Sharing out the kinetic energy in Li₂H₅¹⁰⁺ as a piece of the simple cubic lattice

Nuclei 1–7, of charges 1, 3, 1, 3, 1, 1, 1, are fixed at (0,1,0), (0,1,1), (1,0,0), (1,0,1), (1,1,1), (1,2,1) and (2,1,1), in units of 0.8. An electron in ℝ³, at distances r₁, …, r₇ from them, has H = −½Δ − 1/r₁ − 3/r₂ − 1/r₃ − 3/r₄ − 1/r₅ − 1/r₆ − 1/r₇ in atomic units. How well do fragments of fewer than 7 nuclei bound its ground energy E from below?

Bounds are rounded outwards (lower ones down, upper ones up). Gaps, and the percentages of them closed, come from the printed bounds.

The point group Cs makes the sites within {1,3}, {2,4} and {6,7} equivalent. The distances are
site | to 1 | to 2 | to 3 | to 4 | to 5 | to 6 | to 7
1 | 0 | 0.8 | 1.13 | 1.39 | 1.13 | 1.39 | 1.79
2 | 0.8 | 0 | 1.39 | 1.13 | 0.8 | 1.13 | 1.6
5 | 1.13 | 0.8 | 1.13 | 0.8 | 0 | 0.8 | 0.8
6 | 1.39 | 1.13 | 1.79 | 1.6 | 0.8 | 0 | 1.13

If H is an average of Hamiltonians with charges on fewer sites, E is at least the average of their ground energies, since H's ground state is a trial state for each of these fragments. If each fragment's weight is shared among its images under Cs, it's enough to match the total charges 2 on {1,3}, 6 on {2,4}, 1 on {5} and 2 on {6,7}. Single atoms do best with charge 11 each and the weights 2/11, 6/11, 1/11 and 2/11, which gives E ≥ −60.5. For more sites, a search with linear programs picks weights, and charges in steps of 0.5. Beyond pairs it skips some sets of sites, favouring the most spread out. Pairs are certified in spheroidal coordinates, larger fragments by Birman–Schwinger.

With nearest-neighbour pairs:
−½Δ − 3/r₁ − 8/r₂ (sites 0.8 apart) ≥ −35.77, weight 2/3
−½Δ − 8/r₂ − 3/r₅ (sites 0.8 apart) ≥ −35.77, weight 1/12
−½Δ − 3/r₅ − 8/r₆ (sites 0.8 apart) ≥ −35.77, weight 1/4
The charges add up: (2/3)(3) = 2 on {1,3}; (2/3)(8) + (1/12)(8) = 6 on {2,4}; (1/12)(3) + (1/4)(3) = 1 on {5}; (1/4)(8) = 2 on {6,7}. So E ≥ −(2/3)(35.77) − (1/12)(35.77) − (1/4)(35.77) ≥ −35.77.

With all pairs:
−½Δ − 5.5/r₁ − 5.5/r₄ (sites 1.39 apart) ≥ −19.20, weight 2/11
−½Δ − 5.5/r₁ − 5.5/r₅ (sites 1.13 apart) ≥ −20.30, weight 2/11
−½Δ − 5.5/r₂ − 5.5/r₄ (sites 1.13 apart) ≥ −20.30, weight 3/11
−½Δ − 5.5/r₂ − 5.5/r₇ (sites 1.6 apart) ≥ −18.61, weight 4/11
The charges add up: (2/11)(5.5) + (2/11)(5.5) = 2 on {1,3}; (2/11)(5.5) + (3/11)(11) + (4/11)(5.5) = 6 on {2,4}; (2/11)(5.5) = 1 on {5}; (4/11)(5.5) = 2 on {6,7}. So E ≥ −(2/11)(19.20) − (2/11)(20.30) − (3/11)(20.30) − (4/11)(18.61) ≥ −19.49.

With triples:
−½Δ − 3.5/r₁ − 3/r₂ − 4/r₄ (sites 0.8, 1.39, 1.13 apart) ≥ −14.00, weight 6/35
−½Δ − 4/r₁ − 3.5/r₄ − 3/r₅ (sites 1.39, 1.13, 0.8 apart) ≥ −14.00, weight 11/40
−½Δ − 4/r₁ − 3.5/r₄ − 3.5/r₅ ≥ −15.07, weight 1/20
−½Δ − 3.5/r₁ − 3.5/r₄ − 3.5/r₆ (sites 1.39, 1.39, 1.6 apart) ≥ −11.66, weight 1/35
−½Δ − 3.5/r₂ − 4/r₄ − 4/r₆ (sites 1.13, 1.13, 1.6 apart) ≥ −14.35, weight 19/40
The charges add up: (6/35)(3.5) + (11/40)(4) + (1/20)(4) + (1/35)(3.5) = 2 on {1,3}; (6/35)(7) + (11/40)(3.5) + (1/20)(3.5) + (1/35)(3.5) + (19/40)(7.5) = 6 on {2,4}; (11/40)(3) + (1/20)(3.5) = 1 on {5}; (1/35)(3.5) + (19/40)(4) = 2 on {6,7}. So E ≥ −(6/35)(14.00) − (11/40)(14.00) − (1/20)(15.07) − (1/35)(11.66) − (19/40)(14.35) ≥ −14.16.

With quadruples:
−½Δ − 1/r₁ − 3.5/r₂ − 3.5/r₄ − 2.5/r₇ (sites 0.8, 1.39, 1.79, 1.13, 1.6, 1.13 apart) ≥ −12.84, weight 12/35
−½Δ − 1.5/r₁ − 3.5/r₂ − 3.5/r₄ − 3/r₇ ≥ −13.77, weight 12/35
−½Δ − 4/r₁ − 3.5/r₄ − 3.5/r₅ (sites 1.39, 1.13, 0.8 apart) ≥ −15.07, weight 2/7
−½Δ − 3.5/r₂ − 3.5/r₄ − 2/r₆ − 2/r₇ (sites 1.13, 1.13, 1.6, 1.6, 1.13, 1.13 apart) ≥ −12.99, weight 1/35
The charges add up: (12/35)(1) + (12/35)(1.5) + (2/7)(4) = 2 on {1,3}; (12/35)(7) + (12/35)(7) + (2/7)(3.5) + (1/35)(7) = 6 on {2,4}; (2/7)(3.5) = 1 on {5}; (12/35)(2.5) + (12/35)(3) + (1/35)(4) = 2 on {6,7}. So E ≥ −(12/35)(12.84) − (12/35)(13.77) − (2/7)(15.07) − (1/35)(12.99) ≥ −13.81.

All 7 nuclei together, with 9 Sturmian shells each, give −12.88 ≤ E ≤ −12.77 in 2.3 s. Gaps are measured from −12.77.
fragments | site sets tried | lower | gap/(−E) | previous gap closed | added time
atoms | 4 | −60.5 | 374% | – | –
nearest-neighbour pairs | 3 | −35.77 | 180% | 52% | 0.7 s
all pairs | 12 | −19.49 | 53% | 71% | 0.7 s
triples | 13 | −14.16 | 11% | 79% | 42 s
quadruples | 10 | −13.81 | 8.1% | 25% | 35 s

By weight, the chosen pairs are 1.35 apart, against 1.19 over all 21 pairs. Searching again without one pair and its equivalents takes −19.49 to −21.99 for {2,4}, −19.93 for {2,7}, −19.80 for {1,5} and −19.62 for {1,4}. The pair bound lets each fragment choose its own state, with these uncertified moments:
state | ⟨−½Δ⟩ | ⟨1/r⟩ at 1,3 | ⟨1/r⟩ at 2,4 | ⟨1/r⟩ at 5 | ⟨1/r⟩ at 6,7
{1,4}, charges 5.5, 5.5 | 14.6 | 3.07 | 3.07 | – | –
{1,5}, charges 5.5, 5.5 | 14.0 | 3.12 | – | 3.12 | –
{2,4}, charges 5.5, 5.5 | 14.0 | – | 3.12 | – | –
{2,7}, charges 5.5, 5.5 | 14.9 | – | 3.04 | – | 3.04
all 7 | 4.0 | 1.05 | 1.90 | 1.59 | 0.839
On average they pay 14.4 of kinetic energy for 33.9 of attraction, where the real state pays 4.0 for 16.8.

The nuclei repel by at least 44.93, so the −35.77 from nearest-neighbour pairs, unlike the atoms' bound, puts this geometry above −4.5, the energy of Li²⁺ and 6 distant bare nuclei.